Weighted clusters for the spin-1/2 Heisenberg model on a modulated square lattice, J = (1, 0.6, 1, 0.3)

Spins 1/2 sit on an infinite square lattice with a periodic pattern of couplings. Its 2D cell has four sites (A1, A2, B1, B2), and B2(0,1) is B2 shifted by (0,1) cells. Each cell's eight bonds form four symmetry classes:
class 1, J₁ = 1: A1–B1, A2–B2 (making dimers)
class 2, J₂ = 0.6: B1–B2(0,1), B1–B2(−1,1) (making chains)
class 3, J₃ = 1: A1–A2, A1–A2(−1,0) (making chains)
class 4, J₄ = 0.3: A1–B1(1,0), A2–B2(1,0) (making dimers)
H = Σ J Sᵢ·Sⱼ counts each bond once, with ħ = 1. Bound the ground-state energy per site, e.

Bounds are rounded outwards (lower ones down, upper ones up). Unless stated otherwise, gaps and percentages come from the printed numbers.

Let c₁, c₂, c₃, c₄ be the means of ⟨S·S⟩ over each class. Then e = 0.5 c₁ + 0.3 c₂ + 0.5 c₃ + 0.15 c₄. Adding angular momenta shows c₁ + c₂ ≥ −1 on a two-arm star (B1, A1, B2(0,1)), c₁ + 2c₃ ≥ −5/4 on a three-arm star (A1, A2, B1, A2(−1,0)), c₁ + c₃ + c₄ ≥ −5/4 on a three-arm star (A1, A2, B1, B1(1,0)) and c₁ + 2c₂ ≥ −5/4 on a three-arm star (B1, A1, B2(0,1), B2(−1,1)). Multiplying by 0.05, 0.175, 0.15 and 0.125 and summing gives e ≥ −0.6125.

Any state bounds e from above. These repeat a unit along the given cell vectors, perhaps with commuting or disjoint gates on top, so that interval arithmetic can evaluate them on the infinite lattice.
optimized unit | repeated by | e ≤
four unentangled spins | (1,0) (0,1) | −0.3625 + 10⁻⁶
four spins with 8 commuting gates exp(−iθSᶻSᶻ), one a bond, in local axes | (1,0) (0,1) | −0.4823
one 16-site cluster | (2,1) (2,−1) | −0.4759
one 16-site cluster joined by three 4-site gates | (2,1) (2,−1) | −0.4957

For Anderson's cluster bound, spread one cell's total couplings, 2 for c₁, 1.2 for c₂, 2 for c₃ and 0.6 for c₄, over the matching terms in a cluster, to make an operator W. Averaged over its symmetry copies, ⟨W⟩ = 4e in the ground state, so e ≥ λ/4 for its lowest eigenvalue λ. The weights can be tuned, and other terms added with weights that cancel over equivalent places, since neither changes that average. These are five of 46 clusters tried with tuned weights, each the best trade-off of bound and simplicity in its size range, except V, picked as a weaker contrast:
I, A1 with its four neighbours and two further sites: A1, A2(−1,0), A2, B1, B1(1,0), A1(1,0), B2(0,1)
II, a square with five of its eight neighbours: A1, B1, B2(0,1), B1(1,0), A1(−1,0), A2(−1,0), A1(1,0), A2, A2(0,1)
III, a square with six of its eight neighbours and one further site: A1, B1, B2(0,1), B1(1,0), A1(−1,0), A2(−1,0), A1(1,0), A2, A2(0,1), B2(1,1), B2
IV, a square with its eight neighbours and one further site: A1, A2, B2, A2(−1,0), A1(−1,0), B1, A1(1,0), B1(1,0), B1(0,−1), B2(−1,0), B1(1,−1), B2(1,0), A1(0,−1)
V, a class-4 bond with its six neighbours and five further sites: A1, B1(1,0), A1(1,0), A2, B1, B2(0,1), A2(−1,0), B2(1,1), A1(−1,0), A2(0,1), B1(2,0), B2, B2(1,0)

The table has certified lower bounds on e, with the number of free weights in brackets. The gap is from a row's best bound to the best trial state's energy, relative to that energy's magnitude, 0.4957.
cluster | sites | bonds by class | equal weights | tuned weights | added pair terms | added four-site terms | gap | seconds
I | 7 | 2+2+3+1 | −0.6005 | −0.5818 (4) | −0.5781 (6) | none free | 17% | <0.1
II | 9 | 3+2+4+2 | −0.6005 | −0.5587 (7) | −0.5519 (14) | −0.5514 (23) | 11% | 0.3
III | 11 | 4+3+4+4 | −0.5874 | −0.5480 (11) | −0.5365 (26) | not run | 8.2% | 0.6
IV | 13 | 5+4+4+5 | −0.5787 | −0.5374 (14) | −0.5298 (43) | not run | 6.9% | 10
V | 13 | 4+4+4+6 | −0.6069 | −0.5436 (14) | −0.5303 (43) | not run | 7.0% | 5
On IV, tuned weights close 50% of the gap from −0.5787 and added pair terms 9.2%.

Number the sites of IV from 1 to 13. Each row's terms share its weight evenly.
for | terms | equal weight | mean in a ground state of that W | tuned weight
c₁ | 1–6 | 0.4 | −0.499 | 0.34
c₁ | 2–3 | 0.4 | −0.413 | 1.01
c₁ | 4–10 | 0.4 | −0.353 | 0.38
c₁ | 7–8 | 0.4 | −0.616 | 0.07
c₁ | 9–13 | 0.4 | −0.558 | 0.2
c₂ | 3–9 | 0.3 | −0.267 | 0.6
c₂ | 3–11 | 0.3 | −0.335 | 0.38
c₂ | 9–10 | 0.3 | −0.333 | 0.21
c₂ | 11–12 | 0.3 | −0.587 | 0.01
c₃ | 1–2 | 0.5 | −0.331 | 0.72
c₃ | 1–4 | 0.5 | −0.307 | 0.56
c₃ | 2–7 | 0.5 | −0.336 | 0.45
c₃ | 4–5 | 0.5 | −0.510 | 0.27
c₄ | 1–8 | 0.12 | −0.195 | 0.12
c₄ | 2–12 | 0.12 | −0.233 | 0.2
c₄ | 3–4 | 0.12 | −0.179 | 0.36
c₄ | 5–6 | 0.12 | −0.362 | −0.04
c₄ | 11–13 | 0.12 | −0.205 | −0.04
Equal weights let c₁ be −0.616 on 7–8 but −0.353 on the equivalent 4–10. Tuning gives these two terms the weights 0.070 and 0.38, and both means become −0.430 in a mixture of the tuned W's lowest states. For total Sᶻ = 1/2, 3/2, 5/2, 7/2, 9/2, W's lowest levels are −2.1496, −2.1092, −2.0241, −1.8546, −1.4173, and no other sector goes below the least of them. With these rounded weights, interval Cholesky factorization proves W ≥ −2.1497, so e ≥ −0.5375. The table's −0.5374 comes from a separate certificate, with the weights tuned to seven decimals.

That optimum still tells apart operators that the lattice makes equivalent. Added terms equalize the sets (a), (b) and (c) in turn, each the best of up to four tried, using five of the 29 further free weights.
set | added terms | mean just before its turn | weight
(a) | S·S on 3–6 | −0.201 | 0.06
(a) | S·S on 3–8 | −0.190 | 0.06
(a) | S·S on 6–10 | −0.279 | −0.08
(a) | S·S on 8–12 | −0.339 | −0.04
(b) | S·S on 1–9 | −0.187 | 0.1
(b) | S·S on 7–11 | −0.297 | −0.1
(c) | S·S on 2–10 | −0.193 | 0.09
(c) | S·S on 6–7 | −0.332 | −0.09
The 18 earlier weights are now 0.4, 1.09, 0.29, 0.01, 0.21, 0.6, 0.42, 0.19, −0.01, 0.81, 0.53, 0.47, 0.19, 0.16, 0.23, 0.3, −0.04, −0.05. With this rounding, W ≥ −2.1316, so e ≥ −0.5329, a gain of 0.0046. With unrounded weights, the three steps bring 35%, 28% and 37% of the gain. The table's −0.5298 comes from a separate certificate, with all 43 free weights tuned to seven decimals.

The best lower bound is the table's entry for IV with added pair terms, whose certificate isn't printed. So −0.5298 ≤ e ≤ −0.4957, which is 0.1332 to 0.1673 below the unentangled state's −0.3625. Quantum Monte Carlo on 880 sites at temperature 1/40 gives an uncertified −0.5052 ± 0.0001, 72% of the way from the lower bound to the upper.
uncertified mean | optimum of cluster IV | best trial state | difference × coefficient in e
c₁ | −0.4309 | −0.4230 | 0.0040
c₂ | −0.3413 | −0.2919 | 0.0148
c₃ | −0.3490 | −0.3317 | 0.0087
c₄ | −0.2493 | −0.2055 | 0.0066
The last column adds up to 0.0341, which is cluster IV's gap.

Retuning cluster IV, without added terms, at other values of J₃ gives these bounds, beside its uncertified means:
J₃ | e ≥ | c₁ | c₂ | c₃ | c₄
0.25 | −0.4267 | −0.59 | −0.26 | −0.20 | −0.21
0.5 | −0.4567 | −0.52 | −0.30 | −0.28 | −0.24
0.75 | −0.4946 | −0.47 | −0.33 | −0.33 | −0.25
1.25 | −0.5834 | −0.40 | −0.37 | −0.38 | −0.25
1.5 | −0.6317 | −0.37 | −0.38 | −0.39 | −0.24
2 | −0.7327 | −0.33 | −0.40 | −0.41 | −0.23
Used as a trial state at another J₃, the original ground state has energy e + (0.5 c₃)(J₃ − 1), which can't be below that row's bound. Since e ≤ −0.4957, J₃ = 2 gives c₃ ≥ (−0.7327 + 0.4957)/0.5 ≥ −0.474 and J₃ = 0.25 gives c₃ ≤ (−0.4267 + 0.4957)/(−0.375) ≤ −0.184.